Cutting a C₂₂H₁₂ hydrocarbon with two pentagons and four hexagons into fragments: lower bounds in the extended Hubbard model

The molecule is C₂₂H₁₂, with the SMILES C1=CC=C2C(=C1)C=C1C3=CC=CC3=C3C=CC4=CC=C2C1=C43. Its 22 carbons, numbered in that order, have one π orbital each, and the 27 bonds are 1–2–3–4–5–6, 7–8–…–22, 1–6, 4–20, 5–7, 8–21, 9–13, 14–22 and 17–22. The Hamiltonian is H = −t Σ hᵢⱼ + U Σ nᵢ↑nᵢ↓ + V Σ (nᵢ − 1)(nⱼ − 1), where hᵢⱼ = Σσ (c†ᵢσ cⱼσ + h.c.) hops along a bond. Here t = 1, U = 8 and V = 1 on the bonds, so energies are in units of t.

We bound E₀, the lowest energy of this finite lattice model with 22 π electrons, using interacting pieces of at most six atoms.

Bounds are rounded outwards (lower ones down, upper ones up). Gaps and percentages come from the printed numbers.

From above, the best determinant found, which breaks spin symmetry with |n↑ − n↓| up to 0.96, gives −6.947 and a matrix-product state of bond dimension 300 gives E₀ ≤ −9.121, with a hopping energy of −17.1. For a lower bound, put xᵢ = nᵢ − 1 and qᵢ = xᵢ²/2. Since Σxᵢ = 0, the on-site terms equal 8Σqᵢ, and any multiple μΣxᵢ can be subtracted. If H is cut into pieces, E₀ is at least the sum of their lowest eigenvalues, each taken over all electron numbers N and spins S (Anderson's bound).

Start with the stars (an atom and its neighbours). Each term is shared equally among those of the 22 pieces that contain it. Here μ = 0. Like pieces share a row.

piece | how many | N, S | energy ≥
−(1/2)(h₁₂ + h₂₃) + (8/3)(q₁ + q₂ + q₃) + (1/2)(x₁x₂ + x₂x₃) | 3 | 3, 1/2 | −0.579
−(1/2)(h₁₆ + h₅₆) + (8/3)(q₁ + q₆) + 2q₅ + (1/2)(x₁x₆ + x₅x₆) | 8 | 3, 1/2 | −0.617
−(1/2)(h₃₄ + h₄₅ + h₄,₂₀) + (8/3)q₃ + 2(q₄ + q₅ + q₂₀) + (1/2)(x₃x₄ + x₄x₅ + x₄x₂₀) | 6 | 4, 1 | −0.913
−(1/2)(h₄₅ + h₅₆ + h₅₇) + 2(q₄ + q₅) + (8/3)(q₆ + q₇) + (1/2)(x₄x₅ + x₅x₆ + x₅x₇) | 2 | 4, 1 | −0.877
−(1/2)(h₅₇ + h₇₈) + 2(q₅ + q₈) + (8/3)q₇ + (1/2)(x₅x₇ + x₇x₈) | 1 | 3, 1/2 | −0.653
−(1/2)(h₈,₂₁ + h₂₀,₂₁ + h₂₁,₂₂) + 2(q₈ + q₂₀ + q₂₁ + q₂₂) + (1/2)(x₈x₂₁ + x₂₀x₂₁ + x₂₁x₂₂) | 2 | 4, 1 | −0.949

So E₀ ≥ −3×0.579 − 8×0.617 − 6×0.913 − 2×0.877 − 0.653 − 2×0.949 = −16.456. The pieces' ground states disagree: ⟨h₃₄⟩ is 0.83 in {3, 4, 5, 20} but 1.15 in {2, 3, 4} (the trial state has 0.66), and ⟨q₂₁⟩ is 0.061 in {14, 17, 21, 22} but 0.150 in {8, 20, 21, 22} (the trial state has 0.061). Moving a little of a term to the piece where it contributes the higher energy raises the sum.

The next table tunes the shares, then adds a free-electron piece that spans the whole graph (its minimum is −Σ|one-electron levels|), and then lets overlapping pieces trade terms Sᵢ·Sⱼ, xᵢxⱼ and longer hops that cancel in the sum. Each entry has its own tuned μ.

pieces | how many | atoms in each | equal | tuned | free piece | trades | gap/hopping energy | seconds
bonds | 27 | 2 | −31.83 | −31.52 | −24.44 | −24.44 | 90% | 7.4
stars | 22 | 3–4 | −16.46 | −12.34 | −12.34 | −12.27 | 18% | 13
connected triples | 42 | 3 | −18.93 | −15.54 | −15.54 | −15.49 | 37% | 41
pentagons and hexagons | 6 | 5–6 | −13.49 | −13.12 | −13.12 | −13.09 | 23% | 14
bonds with all their neighbours | 27 | 4–6 | −15.50 | −11.22 | −11.22 | −10.51 | 8.1% | 170

For the bonds with all their neighbours, the three steps remove 67%, 0% and 11% of the equal shares' gap. The stars end above the pentagons and hexagons, although the latter have up to six atoms.

Here is a whole certificate on the pentagons and hexagons, with the shares from the column “tuned” rounded. Here μ = −0.1. A piece's slack is its mean in the trial state less its bound.

piece | copies | N, S | energy ≥ | slack
−(h₁₂ + h₁₆ + h₂₃ + h₃₄ + h₅₆) − 0.5h₄₅ + 8(q₁ + q₂ + q₃ + q₆) + 2.7q₄ + 4.3q₅ + 0.1(x₁ + x₂ + x₃ + x₄ + x₆) + x₁x₂ + x₁x₆ + x₂x₃ + x₃x₄ + x₅x₆ | 1 | 6, 0 | −2.485 | 0.406
−0.5h₄₅ − (h₄,₂₀ + h₅₇ + h₇₈) − 0.4h₂₀,₂₁ + 5.3q₄ + 3.7q₅ + 8q₇ + 2.5q₈ + 5.1q₂₀ + 0.4q₂₁ + 0.1(x₅ + x₇) + x₄x₅ + x₄x₂₀ + x₅x₇ + x₇x₈ + 1.1x₈x₂₁ + 0.6x₂₀x₂₁ | 1 | 6, 0 | −2.156 | 0.890
−(h₈₉ + h₈,₂₁ + h₁₃,₁₄) − 0.4h₉,₁₃ − 0.5(h₁₄,₂₂ + h₂₁,₂₂) + 5.5q₈ + 5q₉ + 5.4q₁₃ + 5.1q₁₄ + 4.3q₂₁ + 3.5q₂₂ + 0.1x₈ − 0.1x₁₄ + x₈x₉ + x₁₃x₁₄ − 0.1x₈x₂₁ + 1.4x₉x₁₃ + 1.7x₁₄x₂₂ + 0.4x₂₁x₂₂ | 1 | 6, 0 | −2.317 | 1.176
−(h₉,₁₀ + h₁₀,₁₁ + h₁₁,₁₂ + h₁₂,₁₃) − 0.6h₉,₁₃ + 3q₉ + 8(q₁₀ + q₁₁ + q₁₂) + 2.6q₁₃ + 0.1(x₉ + x₁₀ + x₁₁ + x₁₂ + x₁₃) + x₉x₁₀ + x₁₀x₁₁ + x₁₁x₁₂ + x₁₂x₁₃ − 0.4x₉x₁₃ | 1 | 5, 1/2 | −2.057 | 0.439
−(h₁₄,₁₅ + h₁₅,₁₆ + h₁₆,₁₇) − 0.5h₁₄,₂₂ − 0.6h₁₇,₂₂ + 2.9q₁₄ + 8(q₁₅ + q₁₆) + 4.1q₁₇ + 0.1q₂₂ + 0.2x₁₄ + 0.1(x₁₅ + x₁₆ + x₁₇) + x₁₄x₁₅ + x₁₅x₁₆ + x₁₆x₁₇ − 0.7x₁₄x₂₂ − 0.8x₁₇x₂₂ | 1 | 6, 0 | −1.944 | 0.618
−(h₁₇,₁₈ + h₁₈,₁₉ + h₁₉,₂₀) − 0.4h₁₇,₂₂ − 0.6h₂₀,₂₁ − 0.5h₂₁,₂₂ + 3.9q₁₇ + 8(q₁₈ + q₁₉) + 2.9q₂₀ + 3.3q₂₁ + 4.4q₂₂ + 0.1(x₁₈ + x₁₉ + x₂₀ + x₂₁ + x₂₂) + x₁₇x₁₈ + x₁₈x₁₉ + x₁₉x₂₀ + 1.8x₁₇x₂₂ + 0.4x₂₀x₂₁ + 0.6x₂₁x₂₂ | 1 | 6, 0 | −2.209 | 0.518

So E₀ ≥ −2.485 − 2.156 − 2.317 − 2.057 − 1.944 − 2.209 = −13.168. The slacks add up to 4.047, which is this certificate's gap, and 29% of that lies in the piece on {8, 9, 13, 14, 21, 22}. The best entry in the table of all the cuts gives −10.51 ≤ E₀ ≤ −9.121.